LiHe⁴⁺ at a bond length of 3 in a trap, lowest π state: a lower bound from the local energy, built term by term

An electron moves around two fixed nuclei on the z axis: A, of charge 3, at z = −1.5, and B, of charge 2, at z = 1.5. Its distances are a from A, b from B and r from the origin. A harmonic trap of frequency 0.8 is centred on the origin. E is the lowest level with angular momentum 1 about the z axis. In atomic units, without the constant Coulomb energy between A and B,
  H = −∇²/2 + V, with V = −3/a − 2/b + 8r²/25.
A large variational calculation gives E ≈ −0.76873 (computed). The task is to prove a lower bound without a basis set.

Use the prolate spheroidal coordinates λ = (a + b)/3 and μ = (a − b)/3, and let p = λ² − μ², so that λ ≥ 1, −1 ≤ μ ≤ 1 and V = 18(−1 + λ² + μ²)/25 − 10λ/(3p) + 2μ/(3p). The lowest state is unique and has no nodes beyond those that its symmetry forces, so it is χ times a function of λ and μ, where χ = x + iy. As ∇²χ = 0, ∇²(χf) = χΔf, where Δf = ∇²f + 2∇χ·∇f/χ. Then
  |∇λ|² = 4(λ² − 1)/(9p), |∇μ|² = 4(1 − μ²)/(9p), ∇λ·∇μ = 0, Δλ = 16λ/(9p), Δμ = −16μ/(9p).

The local energy of φ = χ exp(−S) is
  W = Hφ/φ = V + ΔS/2 − |∇S|²/2.
For any state ψ of this form, integration by parts gives ⟨ψ|H − W|ψ⟩ = ∫|∇ψ − ψ∇φ/φ|²/2 ≥ 0, so E ≥ inf W (Barta's inequality). Here S must be finite inside the region. It may have cusps, but no kink across a surface, which would add a delta function to W. W is concave in the coefficients of S, so optimizing them is a convex problem with one constraint for each configuration, and only a few constraints are active. Adding a multiple of f to S changes W at the rate Δf/2 − ∇S·∇f. It can raise the best bound by at most its coefficient times the sum of these rates, weighted by the active constraints' Lagrange multipliers. Limits are for ε → 0⁺. Where W diverges, the constraint is that its leading coefficient is not negative, and the rates are those of that coefficient. The rates use the printed coefficients. Multipliers and optimized values are only computed. The multipliers add up to 1, apart from those where W diverges, and negligible ones are left out. “Proved” means that W ≥ the bound, with its denominators cleared, was verified rigorously for all configurations by Bernstein subdivision. Proved bounds are rounded down, and the gaps and their percentages come from the bounds and E as printed.

Start with S = αλ + βμ, for which
  W = −2α²(λ² − 1)/(9p) − 2β²(1 − μ²)/(9p) + 18(−1 + λ² + μ²)/25 + 2(4α − 15)λ/(9p) + 2(3 − 4β)μ/(9p).
With β = 0.75 and α = 4, E ≥ −1.94 is proved, which leaves a gap of 1.2 to the computed E.
At the optimum, the active constraints are:
  (1) λ = 1.276, μ = 1 (on the axis, 0.41 from B): multiplier 0.5
  (2) λ = 1.276, μ = −1 (on the axis, 0.41 from A): multiplier 0.5
Constraint (1) lies on μ = 1, where
  W = −2α²/9 + 18λ²/25 + 2(3 − 4β)/(9(λ² − 1)) + 2(4α − 15)λ/(9(λ² − 1)).

Each new term comes from a scan of simple ones, with constants sized from the variational wave function. Every candidate in turn is added, with all the coefficients roughly optimized, and one is picked by how much of the gap it closes, with a penalty for a long Δf. The other candidates shown are sampled afterwards, favouring those that gain, but leaving out any that beat it or nearly tie. Pairs of the candidates shown are tried too, though some may be skipped. A pair is kept only if it looks clearly better than those tried that include the term picked and have no tiny coefficient. The search also tries dropping a term that it added earlier, or changing any constant in it. These tries are reported only when they are adopted.

Round 1. About 50 candidates are tried for a term γf, including these:
  f = μ²/λ, Δf = 8(1/λ − μ²/λ³ − 6μ²/λ)/(9p).
  f = λμ², Δf = 8(λ − 3λμ²)/(9p).
  f = 1/(5 + λ − μ), Δf = (8(λ² − μ²)/(5 + λ − μ)³ − 16(λ + μ)/(5 + λ − μ)²)/(9p).
  f = 1/λ, Δf = −8(1/λ³ + 1/λ)/(9p).
  f = ln(2 − μ²), Δf = (8(5μ² − 1)/(2 − μ²) + 16(μ⁴ − μ²)/(2 − μ²)²)/(9p).
With all the coefficients optimized again:
  f | rates at (1), (2) | weighted sum | best γ | bound
  μ²/λ | −2.0, −2.0 | −2 | −0.60 | −1.01
  λμ² | −3.6, −3.6 | −3.6 | −0.30 | −0.99
  1/(5 + λ − μ) | −0.049, 0.027 | −0.011 | −58 | −1.72
  1/λ | 0.20, 0.20 | 0.2 | 0.85 | −1.77
  ln(2 − μ²) | 2.8, 2.8 | 2.8 | 0.44 | −0.94
Keep ln(2 − μ²), so that S = αλ + βμ + γ ln(2 − μ²).
With γ = 0.44, β = 0.83 and α = 3.5, E ≥ −0.946 is proved, which leaves a gap of 0.18.
At the optimum, the active constraints are:
  (1) λ = 1.33, μ = −0.2 (1.7 from A): multiplier 0.6
  (2) λ = 1.332, μ = −0.73 (0.90 from A): multiplier 0.36
  (3) λ = 1.332, μ = 0.92 (0.62 from B): multiplier 0.04

Round 2. About 45 candidates are tried for a term δf, including these:
  f = ln(0.5 + λ²), Δf = (8(5λ² − 1)/(0.5 + λ²) + 16(λ² − λ⁴)/(0.5 + λ²)²)/(9p).
  f = 1/(2 − μ), Δf = (8(1 − μ²)/(2 − μ)³ − 16μ/(2 − μ)²)/(9p).
  f = 1/(1.5 − μ), Δf = (8(1 − μ²)/(1.5 − μ)³ − 16μ/(1.5 − μ)²)/(9p).
  f = λ², Δf = 8(5λ² − 1)/(9p).
  f = ln(3 − μ²), Δf = (8(5μ² − 1)/(3 − μ²) + 16(μ⁴ − μ²)/(3 − μ²)²)/(9p).
  f = 1/(3 + λ + μ), Δf = (16(μ − λ)/(3 + λ + μ)² + 8(λ² − μ²)/(3 + λ + μ)³)/(9p).
  f = 1/λ.
The rates are left out, because not all their weighted sums are reliable.
With all the coefficients optimized again:
  f | best δ | bound
  ln(0.5 + λ²) | −2.8 | −0.790
  1/(2 − μ) | no gain (meaning under about 1% of what is left to gain)
  1/(1.5 − μ) | no gain
  λ² | 0.72 | −0.784
  ln(3 − μ²) | no gain
  1/(3 + λ + μ) | 8.3 | −0.924
  1/λ | 1.1 | −0.847
Keep λ², so that S = αλ + βμ + γ ln(2 − μ²) + δλ².
With δ = 0.72, γ = 0.34, β = 0.785 and α = 1.674, E ≥ −0.7845 is proved, which leaves a gap of 0.016.
At the optimum, the active constraints are:
  (1) λ = 1.453, μ = −0.14 (2.0 from A): multiplier 0.4793
  (2) λ = 1.442, μ = −0.85 (0.89 from A): multiplier 0.27
  (3) λ = 1, μ = −0.14 (between A and B, 1.3 from A): multiplier 0.25
  (4) λ = 1.4, μ = 0.97 (0.65 from B): multiplier 0.0004
  (5) λ = 1, μ = 0.97 (between A and B, 0.045 from B): multiplier 0.0003
Constraint (3) lies on λ = 1, where
  W = 18μ²/25 + 2(4α + 8δ − 15)/(9(1 − μ²)) + 2(3 − 4β)μ/(9(1 − μ²)) + 16γμ²/(9(1 − μ²)(2 − μ²)) − 4γ/(9(2 − μ²)) − 8γμ²/(9(2 − μ²)²) − 2(β − 2γμ/(2 − μ²))²/9.

Round 3. About 40 candidates are tried for a term ηf, including these:
  f = ln(5 + λ² − μ²), Δf = (16(λ² − μ² − λ⁴ + μ⁴)/(5 + λ² − μ²)² − 8(2 − 5λ² − 5μ²)/(5 + λ² − μ²))/(9p).
  f = μ²/(5 + λ), Δf = (8(1 − 5μ²)/(5 + λ) − 16λμ²/(5 + λ)² + 8μ²(λ² − 1)/(5 + λ)³)/(9p).
  f = μ⁴, Δf = 16(3μ² − 7μ⁴)/(9p).
  f = μ²/λ.
With all the coefficients optimized again:
  f | rates at (1), (2), (3), (4), (5) | weighted sum | best η | bound
  ln(5 + λ² − μ²) | −0.13, −0.052, 0.22, 0.14, 11 | −0.018 | no gain
  μ²/(5 + λ) | 0.037, −0.096, 0.085, −0.24, −5.1 | 0.011 | 0.22 | −0.7837
  μ⁴ | 0.026, −0.70, 0.055, −3.0, −51 | −0.18 | −0.060 | −0.7780
  μ²/λ | 0.17, −0.24, 0.49, −0.86, −42 | 0.13 | no gain
Keep μ⁴, so that S = αλ + βμ + γ ln(2 − μ²) + δλ² + ημ⁴.
With η = −0.06, δ = 0.72, γ = 0.25, β = 0.825 and α = 1.6692, E ≥ −0.7783 is proved, which leaves a gap of 0.0096.
At the optimum, the active constraints are:
  (1) λ = 1.448, μ = −0.67 (1.2 from A): multiplier 0.49
  (2) λ = 1.45, μ = −0.1 (2.0 from A): multiplier 0.32
  (3) λ = 1, μ = −0.1 (between A and B, 1.4 from A): multiplier 0.13
  (4) λ = 1, μ = −0.66 (between A and B, 0.51 from A): multiplier 0.05
  (5) λ = 1, μ = 0.91 (between A and B, 0.14 from B): multiplier 0.01

Round 4. About 35 candidates are tried for a term ζf, including these:
  f = 1/(5 + λ − μ).
  f = λμ, Δf = 0.
  f = μ⁵, Δf = 80(μ³ − 2μ⁵)/(9p).
  f = ln(1.2 + μ), Δf = (4(μ² − 1)/(1.2 + μ)² − 16μ/(1.2 + μ))/(9p).
  f = 1/(1.2 + μ), Δf = (16μ/(1.2 + μ)² + 8(1 − μ²)/(1.2 + μ)³)/(9p).
With all the coefficients optimized again:
  f | rates at (1), (2), (3), (4), (5) | weighted sum | best ζ | bound
  1/(5 + λ − μ) | 0.0116, 0.00455, −0.0299, −0.0216, −0.382 | −0.0016 | no gain
  λμ | 0.50, −0.17, −0.38, −0.49, −0.11 | 0.12 | no gain
  μ⁵ | −0.25, −0.0022, −0.0046, −0.76, −13 | −0.29 | −0.036 | −0.7738
  ln(1.2 + μ) | 0.11, −0.21, −0.45, 0.25, −2.3 | −0.082 | −0.077 | −0.7752
  1/(1.2 + μ) | 0.30, 0.27, 0.57, 0.94, 1.1 | 0.37 | 0.0085 | −0.7751
Keep μ⁵, so that S = αλ + βμ + γ ln(2 − μ²) + δλ² + ημ⁴ + ζμ⁵.
With ζ = −0.04, η = −0.1, δ = 0.72, γ = 0.2105, β = 0.83 and α = 1.666, E ≥ −0.774 is proved, which leaves a gap of 0.0053.
At the optimum, the active constraints are:
  (1) λ = 1.448, μ = −0.19 (1.9 from A): multiplier 0.62
  (2) λ = 1.451, μ = −0.76 (1.0 from A): multiplier 0.22
  (3) λ = 1, μ = 0.44 (between A and B, 0.84 from B): multiplier 0.09
  (4) λ = 1, μ = −0.77 (between A and B, 0.35 from A): multiplier 0.06
  (5) λ = 1, μ = −0.2 (between A and B, 1.2 from A): multiplier 0.01

Round 5. Try other constants in the term ln(2 − μ²), written as ln(1 + k − μ²):
  k = 0.2: −0.7827
  k = 0.5: −0.7762
  k = 3: −0.7726
  k = 5: −0.7725
Keep k = 5, so that S = αλ + βμ + γ ln(6 − μ²) + δλ² + ημ⁴ + ζμ⁵.
With ζ = −0.024, η = −0.111, δ = 0.72, γ = 0.602, β = 0.8335 and α = 1.665, E ≥ −0.7726 is proved, which leaves a gap of 0.0039.
At the optimum, the active constraints are:
  (1) λ = 1.449, μ = −0.78 (1.0 from A): multiplier 0.409
  (2) λ = 1.449, μ = −0.26 (1.8 from A): multiplier 0.34
  (3) λ = 1, μ = 0.25 (between A and B, 1.1 from B): multiplier 0.16
  (4) λ = 1, μ = −0.27 (between A and B, 1.1 from A): multiplier 0.09
  (5) λ = 1.45, μ = 0.3 (1.7 from B): multiplier 0.001

Round 6. About 35 candidates are tried for a term κf, including these:
  f = λ/(0.5 + λ), Δf = (16λ/(0.5 + λ) + 8(1 − 3λ²)/(0.5 + λ)² + 8(λ³ − λ)/(0.5 + λ)³)/(9p).
  f = μ⁴/λ², Δf = 8(2μ²/λ² − μ⁴/λ⁴ − 5μ⁴/λ²)/(3p).
  f = 1/(1 + λ + μ), Δf = (16(μ − λ)/(1 + λ + μ)² + 8(λ² − μ²)/(1 + λ + μ)³)/(9p).
One more from the sample is left out, because its weighted sum of rates is unreliable.
With all the coefficients optimized again:
  f | rates at (1), (2), (3), (4), (5) | weighted sum | best κ | bound
  λ/(0.5 + λ) | −0.070, −0.052, 0.21, 0.21, −0.052 | 0.0061 | 0.55 | −0.7695
  μ⁴/λ² | 0.078, 0.043, 0.12, 0.20, 0.040 | 0.084 | no gain
  1/(1 + λ + μ) | 0.11, 0.11, −0.033, −0.19, 0.095 | 0.060 | no gain
Keep λ/(0.5 + λ), so that S = αλ + βμ + γ ln(6 − μ²) + δλ² + ημ⁴ + ζμ⁵ + κλ/(0.5 + λ).
With κ = 0.54, ζ = −0.024, η = −0.1117, δ = 0.773, γ = 0.595, β = 0.8324 and α = 1.4442, E ≥ −0.76958 is proved, which leaves a gap of 0.00085.

In all, S = 1.4442λ + 0.8324μ + 0.595 ln(6 − μ²) + 0.773λ² − 0.1117μ⁴ − 0.024μ⁵ + 0.54λ/(0.5 + λ)
gives E ≥ −0.76958. The gap is 0.073% of the first one. Optimized, all the terms give −0.76954, and leaving out one that was added earlier would give:
  without ln(6 − μ²): −0.805
  without λ²: −0.822
  without μ⁴: −0.795
  without μ⁵: −0.7783